H₆⁵⁺ as a regular hexagon: a two-sided bound from Temple's inequality, with the next level bounded by Sturmians

An electron moves around these fixed nuclei, with positions (x, y, z) in bohr:
  1: charge 1 at (1.8, 0, 0)
  2: charge 1 at (0.9, 1.56, 0)
  3: charge 1 at (−0.9, 1.56, 0)
  4: charge 1 at (−1.8, 0, 0)
  5: charge 1 at (−0.9, −1.56, 0)
  6: charge 1 at (0.9, −1.56, 0)
E is the ground-state energy. In atomic units, without the constant repulsion between the nuclei, H = −∇²/2 + V, where V is the sum over the nuclei of −(charge)/(distance from the nucleus). Write Δ for ∇².
A variational calculation with many Gaussians gives E ≈ −2.8875 (computed). It guides the search, but the proof does not rely on it. The task is to bound E from both sides, without a basis set. Proved bounds are rounded outwards at each step, and the window comes from the printed bounds.

Let E₁ be the next level among states that are even in x, y and z, as the lowest one is. On these states (H − E)(H − E₁) ≥ 0, as no level lies between. For a trial state with mean ⟨H⟩ < E₁ and variance σ² = ⟨H²⟩ − ⟨H⟩², that gives
  ⟨H⟩ − σ²/(E₁ − ⟨H⟩) ≤ E ≤ ⟨H⟩ (Temple's inequality).
E₁ may be replaced by a proved lower bound that is still above ⟨H⟩, but not by a variational estimate, which is too high. So first bound E₁ from below.

Let T = (k² − ∇²)/2. By the Birman–Schwinger principle, H has as many levels below −k²/2 as −kT⁻¹V has eigenvalues above k. For one nucleus of charge Z, that operator's eigenvalues are Z/n, and its eigenfunctions are the Sturmians of shell n, which are hydrogen-like orbitals that all have the exponent k. Keep the shells n ≤ N on each nucleus, and raise its other eigenvalues to Z/(N + 1). In the inner product ⟨f|T|g⟩, that gives
  −kT⁻¹V ≤ C + F,
where the number C is the sum of Z/(N + 1) over the nuclei, and F is the sum of Z(1/n − 1/(N + 1)) times the projection on each shell that is kept. F has finite rank, so its eigenvalues are those of a small matrix of the Sturmians' overlaps. These are polynomials times exponentials, such as (1 + kR) exp(−kR) for two 1s Sturmians a distance R apart. If C plus F's second largest eigenvalue on these states is at most k, then E₁ ≥ −k²/2. Here are the smallest such k, rounded up, as shells are added:
  N | size of the matrix | C | k | F's two largest eigenvalues | −k²/2, rounded down
  1 | 2 | 3.000 | 3.5 | 0.514, 0.493 | −6.13
  2 | 7 | 2.000 | 2.65 | 0.763, 0.649 | −3.52
  3 | 17 | 1.500 | 2.28 | 1.097, 0.777 | −2.60
At k = 2.28, the condition was verified in interval arithmetic, which proves E₁ ≥ −2.6.

Terms that are alike share a coefficient, and are written as sums:
  Σ is over all the nuclei
  Σ_K is over the pairs (1, 2), (1, 6), (2, 3), (3, 4), (4, 5) and (5, 6), 1.8 apart
  Σ_L is over the pairs (1, 4), (2, 5) and (3, 6), 3.6 apart
Inside a sum, a is the electron's distance from the first nucleus and b from the second. So |∇a| = 1 and Δa = 2/a, and c = ∇a·∇b is the cosine of the angle between the directions to the two nuclei. Also r² = x² + y² + z².

Now take ψ = P, with P a combination of Slater-like functions, so that Hψ = VP − ΔP/2. The variance is the mean square of Hψ/ψ − ⟨H⟩, the deviation of the local energy. The tables of regions show where that is large, but do not steer the search. Each round scans a fixed list of functions, with exponents and constants sized from the variational calculation, skipping any that are nearly combinations of those in use. Of the candidates that do not raise ⟨H⟩ too far, it keeps the one that gives the least σ². The others shown are sampled afterwards, favouring a low σ² or ⟨H⟩ but leaving out near-ties with the one kept. These rounds are only computed, and the last state is then treated rigorously.

Using the computed E, draw an exponent at random near 0.9√(−2E), and round it. Start with equal orbitals on all the nuclei, P = Σ(exp(−2.2a)).
Then ⟨H⟩ ≈ −2.409 and σ² ≈ 4.9. As ⟨H⟩ is above −2.6, this gives no lower bound yet.

Round 1. The variance comes from these regions:
  region | probability | share of σ² | mean deviation there
  within 0.5 of a nucleus | 31% | 87% | 1.9
  in between | 68% | 13% | −0.8
  over 2 from every nucleus | 1% | under 0.5% | −1.0
Some of the candidates have these Laplacians:
  f = Σ_L((a² − b²) exp(−4a) + (b² − a²) exp(−4b)), Δf = Σ_L((−24a + 8b²/a + 16a² − 16b² + 16bc) exp(−4a) + (8a²/b − 24b − 16a² + 16ac + 16b²) exp(−4b)).
  f = Σ_K((a² − b²) exp(−6a) + (b² − a²) exp(−6b)), Δf = Σ_K((−36a + 12b²/a + 36a² − 36b² + 24bc) exp(−6a) + (12a²/b − 36b − 36a² + 24ac + 36b²) exp(−6b)).
  f = Σ_L((a + b) exp(−1.1a − 1.1b)), Δf = Σ_L((2/a − 2.2(a + b)/a + 2/b − 2.2(a + b)/b − 4.4(1 + c) + 2.42(1 + c)(a + b)) exp(−1.1a − 1.1b)).
  f = Σ_L(exp(−0.44a − 1.76b) + exp(−1.76a − 0.44b)), Δf = Σ_L((−0.88/a − 3.52/b + 0.1936(17 + 8c)) exp(−0.44a − 1.76b) + (−3.52/a − 0.88/b + 0.1936(17 + 8c)) exp(−1.76a − 0.44b)).
  f = Σ_K((a + b) exp(−1.1a − 1.1b)), Δf = Σ_K((2/a − 2.2(a + b)/a + 2/b − 2.2(a + b)/b − 4.4(1 + c) + 2.42(1 + c)(a + b)) exp(−1.1a − 1.1b)).
With the coefficients that minimize σ² for each of the 55 candidates, the results include:
  function | its coefficient | ⟨H⟩ | σ²
  Σ_L((a² − b²) exp(−4a) + (b² − a²) exp(−4b)) | 0.036 | −2.657 | 0.767
  Σ_K((a² − b²) exp(−6a) + (b² − a²) exp(−6b)) | 0.048 | −2.543 | 1.44
  Σ_L((a + b) exp(−1.1a − 1.1b)) | 14 | −2.857 | 0.0549
  Σ_L(exp(−0.44a − 1.76b) + exp(−1.76a − 0.44b)) | −8.8 | −2.866 | 0.0765
  Σ_K((a + b) exp(−1.1a − 1.1b)) | 3.9 | −2.849 | 0.0524
Keep Σ_K((a + b) exp(−1.1a − 1.1b)). Rounded, P = Σ(exp(−2.2a)) + 4 Σ_K((a + b) exp(−1.1a − 1.1b)).
Then ⟨H⟩ ≈ −2.849 and σ² ≈ 0.052. Temple's correction is about 0.052/0.25 ≈ 0.21.

Round 2. The variance comes from these regions:
  region | probability | share of σ² | mean deviation there
  within 0.5 of a nucleus | 12% | 7% | −0.05
  in between | 85% | 90% | within ±0.005
  over 2 from every nucleus | 3% | 3% | 0.13
Some of the candidates have these Laplacians:
  f = Σ_K(ab exp(−2a − 2b)), Δf = Σ_K((2a/b + 2b/a − 8a − 8b + 2c + 8ab − 4ac − 4bc + 8abc) exp(−2a − 2b)).
  f = Σ(a exp(−2.2a)), Δf = Σ((2/a − 8.8 + 4.84a) exp(−2.2a)).
  f = Σ(a exp(−6a)), Δf = Σ((2/a − 24 + 36a) exp(−6a)).
  f = Σ_L(exp(−1.1a − 2.2b) + exp(−2.2a − 1.1b)), Δf = Σ_L((−2.2/a − 4.4/b + 1.21(5 + 4c)) exp(−1.1a − 2.2b) + (−4.4/a − 2.2/b + 1.21(5 + 4c)) exp(−2.2a − 1.1b)).
With the coefficients that minimize σ² for each of the 54 candidates, the results include:
  function | its coefficient | ⟨H⟩ | σ²
  Σ_K(ab exp(−2a − 2b)) | 3.1 | −2.8493 | 0.0511
  Σ_L(exp(−0.44a − 1.76b) + exp(−1.76a − 0.44b)) | −14 | −2.8838 | 0.0105
  Σ(a exp(−2.2a)) | −0.91 | −2.8537 | 0.0502
  Σ(a exp(−6a)) | no gain (meaning under about 1%)
  Σ_L(exp(−1.1a − 2.2b) + exp(−2.2a − 1.1b)) | 260 | −2.8773 | 0.0212
Keep Σ_L(exp(−0.44a − 1.76b) + exp(−1.76a − 0.44b)). Rounded, P = Σ(exp(−2.2a)) − 2.4 Σ_K((a + b) exp(−1.1a − 1.1b)) − 14 Σ_L(exp(−0.44a − 1.76b) + exp(−1.76a − 0.44b)).
Then ⟨H⟩ ≈ −2.884 and σ² ≈ 0.011. Temple's correction is about 0.011/0.28 ≈ 0.039.

Round 3. The variance comes from these regions:
  region | probability | share of σ² | mean deviation there
  within 0.5 of a nucleus | 12% | 41% | 0.08
  in between | 86% | 55% | −0.01
  over 2 from every nucleus | 2% | 4% | 0.02
Some of the candidates have these Laplacians:
  f = Σ_L((a + b)² exp(−1.1a − 1.1b)), Δf = Σ_L((4(a + b)/a − 2.2(a + b)²/a + 4(a + b)/b − 2.2(a + b)²/b + 4(1 + c) − 8.8(1 + c)(a + b) + 2.42(1 + c)(a + b)²) exp(−1.1a − 1.1b)).
  f = Σ_L((a − b) exp(−2.2a) + (b − a) exp(−2.2b)), Δf = Σ_L((2/a − 2/b − 8.8 + 4.4b/a + 4.84a − 4.84b + 4.4c) exp(−2.2a) + (−2/a + 2/b − 8.8 + 4.4a/b − 4.84a + 4.84b + 4.4c) exp(−2.2b)).
  f = Σ_K(exp(−0.44a − 1.76b) + exp(−1.76a − 0.44b)), Δf = Σ_K((−0.88/a − 3.52/b + 0.1936(17 + 8c)) exp(−0.44a − 1.76b) + (−3.52/a − 0.88/b + 0.1936(17 + 8c)) exp(−1.76a − 0.44b)).
With the coefficients that minimize σ² for each of the 53 candidates, the results include:
  function | its coefficient | ⟨H⟩ | σ²
  Σ_L((a + b)² exp(−1.1a − 1.1b)) | −0.84 | −2.8852 | 0.00729
  Σ_L((a − b) exp(−2.2a) + (b − a) exp(−2.2b)) | 0.16 | −2.8865 | 0.00428
  Σ_L((a + b) exp(−1.1a − 1.1b)) | −11 | −2.8863 | 0.00437
  Σ_K(exp(−0.44a − 1.76b) + exp(−1.76a − 0.44b)) | 1.3 | −2.8848 | 0.00942
Keep Σ_L((a − b) exp(−2.2a) + (b − a) exp(−2.2b)). Rounded, P = Σ(exp(−2.2a)) − 0.4 Σ_K((a + b) exp(−1.1a − 1.1b)) − 3.5 Σ_L(exp(−0.44a − 1.76b) + exp(−1.76a − 0.44b)) + 0.157 Σ_L((a − b) exp(−2.2a) + (b − a) exp(−2.2b)).
Then ⟨H⟩ ≈ −2.886 and σ² ≈ 0.0044. Temple's correction is about 0.0044/0.29 ≈ 0.015.

Round 4. The variance comes from these regions:
  region | probability | share of σ² | mean deviation there
  within 0.5 of a nucleus | 11% | 23% | −0.04
  in between | 87% | 69% | within ±0.005
  over 2 from every nucleus | 2% | 8% | 0.04
Some of the candidates have these Laplacians:
  f = Σ_K(b exp(−2.2a) + a exp(−2.2b)), Δf = Σ_K((2/b − 4.4b/a + 4.84b − 4.4c) exp(−2.2a) + (2/a − 4.4a/b + 4.84a − 4.4c) exp(−2.2b)).
  f = Σ_K((a − b) exp(−2.2a) + (b − a) exp(−2.2b)), Δf = Σ_K((2/a − 2/b − 8.8 + 4.4b/a + 4.84a − 4.84b + 4.4c) exp(−2.2a) + (−2/a + 2/b − 8.8 + 4.4a/b − 4.84a + 4.84b + 4.4c) exp(−2.2b)).
With the coefficients that minimize σ² for each of the 49 candidates, the results include:
  function | its coefficient | ⟨H⟩ | σ²
  Σ_K(exp(−0.44a − 1.76b) + exp(−1.76a − 0.44b)) | −0.18 | −2.88694 | 0.00191
  Σ_K(b exp(−2.2a) + a exp(−2.2b)) | 0.033 | −2.88652 | 0.00408
  Σ_K((a − b) exp(−2.2a) + (b − a) exp(−2.2b)) | −0.069 | −2.88697 | 0.00170
  Σ_L(exp(−1.1a − 2.2b) + exp(−2.2a − 1.1b)) | 4.7 | −2.88733 | 0.00127
Keep Σ_L(exp(−1.1a − 2.2b) + exp(−2.2a − 1.1b)). Rounded, P = Σ(exp(−2.2a)) − 0.16 Σ_K((a + b) exp(−1.1a − 1.1b)) − 3.9 Σ_L(exp(−0.44a − 1.76b) + exp(−1.76a − 0.44b)) + 0.151 Σ_L((a − b) exp(−2.2a) + (b − a) exp(−2.2b)) + 4.7 Σ_L(exp(−1.1a − 2.2b) + exp(−2.2a − 1.1b)).
Then ⟨H⟩ ≈ −2.8873 and σ² ≈ 0.0013. Temple's correction is about 0.0013/0.29 ≈ 0.0045.

Round 5. The variance comes from these regions:
  region | probability | share of σ² | mean deviation there
  within 0.5 of a nucleus | 11% | 10% | −0.003
  in between | 87% | 88% | within ±0.0005
  over 2 from every nucleus | 2% | 2% | 0.016
Some of the candidates have these Laplacians:
  f = r² exp(−2.2√(5 + r²)), Δf = (6 + 4.84r⁴/(5 + r²) + 2.2r⁴/((5 + r²)√(5 + r²)) − 15.4r²/√(5 + r²)) exp(−2.2√(5 + r²)).
  f = exp(−2.2√(5 + r²)), Δf = (4.84r²/(5 + r²) + 2.2r²/((5 + r²)√(5 + r²)) − 6.6/√(5 + r²)) exp(−2.2√(5 + r²)).
  f = Σ_K(exp(−1.1a − 1.1b)), Δf = Σ_K((−2.2/a − 2.2/b + 2.42(1 + c)) exp(−1.1a − 1.1b)).
With the coefficients that minimize σ² for each of the 47 candidates, the results include:
  function | its coefficient | ⟨H⟩ | σ²
  Σ_L((a + b) exp(−1.1a − 1.1b)) | 0.056 | −2.88736 | 0.00126
  r² exp(−2.2√(5 + r²)) | 0.49 | −2.88739 | 0.00116
  Σ_L((a² − b²) exp(−4a) + (b² − a²) exp(−4b)) | no gain
  Σ_K(exp(−0.44a − 1.76b) + exp(−1.76a − 0.44b)) | −0.13 | −2.88751 | 3.06×10⁻⁴
  exp(−2.2√(5 + r²)) | no gain
  Σ_K(exp(−1.1a − 1.1b)) | −0.16 | −2.88750 | 4.32×10⁻⁴
Keep Σ_K(exp(−0.44a − 1.76b) + exp(−1.76a − 0.44b)). Rounded, P = Σ(exp(−2.2a)) − 0.107 Σ_K((a + b) exp(−1.1a − 1.1b)) − 2.82 Σ_L(exp(−0.44a − 1.76b) + exp(−1.76a − 0.44b)) + 0.1526 Σ_L((a − b) exp(−2.2a) + (b − a) exp(−2.2b)) + 2.7 Σ_L(exp(−1.1a − 2.2b) + exp(−2.2a − 1.1b)) − 0.125 Σ_K(exp(−0.44a − 1.76b) + exp(−1.76a − 0.44b)).
Then ⟨H⟩ ≈ −2.8875 and σ² ≈ 3.1×10⁻⁴. Temple's correction is about 3.1×10⁻⁴/0.29 ≈ 0.0011.

Round 6. The variance comes from these regions:
  region | probability | share of σ² | mean deviation there
  within 0.5 of a nucleus | 11% | 33% | −0.001
  in between | 87% | 57% | within ±0.0005
  over 2 from every nucleus | 2% | 10% | −0.009
Some of the candidates have these Laplacians:
  f = Σ_K((a + b)² exp(−1.1a − 1.1b)), Δf = Σ_K((4(a + b)/a − 2.2(a + b)²/a + 4(a + b)/b − 2.2(a + b)²/b + 4(1 + c) − 8.8(1 + c)(a + b) + 2.42(1 + c)(a + b)²) exp(−1.1a − 1.1b)).
  f = Σ_L(exp(−2a − 2b)), Δf = Σ_L((−4/a − 4/b + 8 + 8c) exp(−2a − 2b)).
  f = Σ(a² exp(−4a)), Δf = Σ((6 − 24a + 16a²) exp(−4a)).
With the coefficients that minimize σ² for each of the 45 candidates, the results include:
  function | its coefficient | ⟨H⟩ | σ²
  Σ_K((a + b)² exp(−1.1a − 1.1b)) | −0.0030 | −2.887514 | 2.87×10⁻⁴
  Σ_L(exp(−2a − 2b)) | −3.6 | −2.887516 | 2.73×10⁻⁴
  Σ_L((a + b)² exp(−1.1a − 1.1b)) | −0.014 | −2.887523 | 2.42×10⁻⁴
  exp(−2.2√(5 + r²)) | −3.1 | −2.887537 | 1.57×10⁻⁴
  Σ_L((a + b) exp(−1.1a − 1.1b)) | −0.18 | −2.887531 | 1.68×10⁻⁴
  Σ(a² exp(−4a)) | no gain
Keep exp(−2.2√(5 + r²)). Rounded, P = Σ(exp(−2.2a)) − 0.123 Σ_K((a + b) exp(−1.1a − 1.1b)) − 2.86 Σ_L(exp(−0.44a − 1.76b) + exp(−1.76a − 0.44b)) + 0.1494 Σ_L((a − b) exp(−2.2a) + (b − a) exp(−2.2b)) + 2.82 Σ_L(exp(−1.1a − 2.2b) + exp(−2.2a − 1.1b)) − 0.164 Σ_K(exp(−0.44a − 1.76b) + exp(−1.76a − 0.44b)) − 3.1 exp(−2.2√(5 + r²)).
Then ⟨H⟩ ≈ −2.88754 and σ² ≈ 1.6×10⁻⁴. Temple's correction is about 1.6×10⁻⁴/0.29 ≈ 5.5×10⁻⁴.
In one more round, the best candidate cuts σ² by less than 13%, so stop here.

For the last state kept, integration with interval arithmetic on boxes, with separate bounds at the nuclei and far away, gives −2.887584 ≤ ⟨H⟩ ≤ −2.887490 and σ² ≤ 1.61×10⁻⁴. Temple's correction is at most 1.61×10⁻⁴/0.287 ≤ 5.61×10⁻⁴, which proves −2.888145 ≤ E ≤ −2.887490, a window of 6.6×10⁻⁴.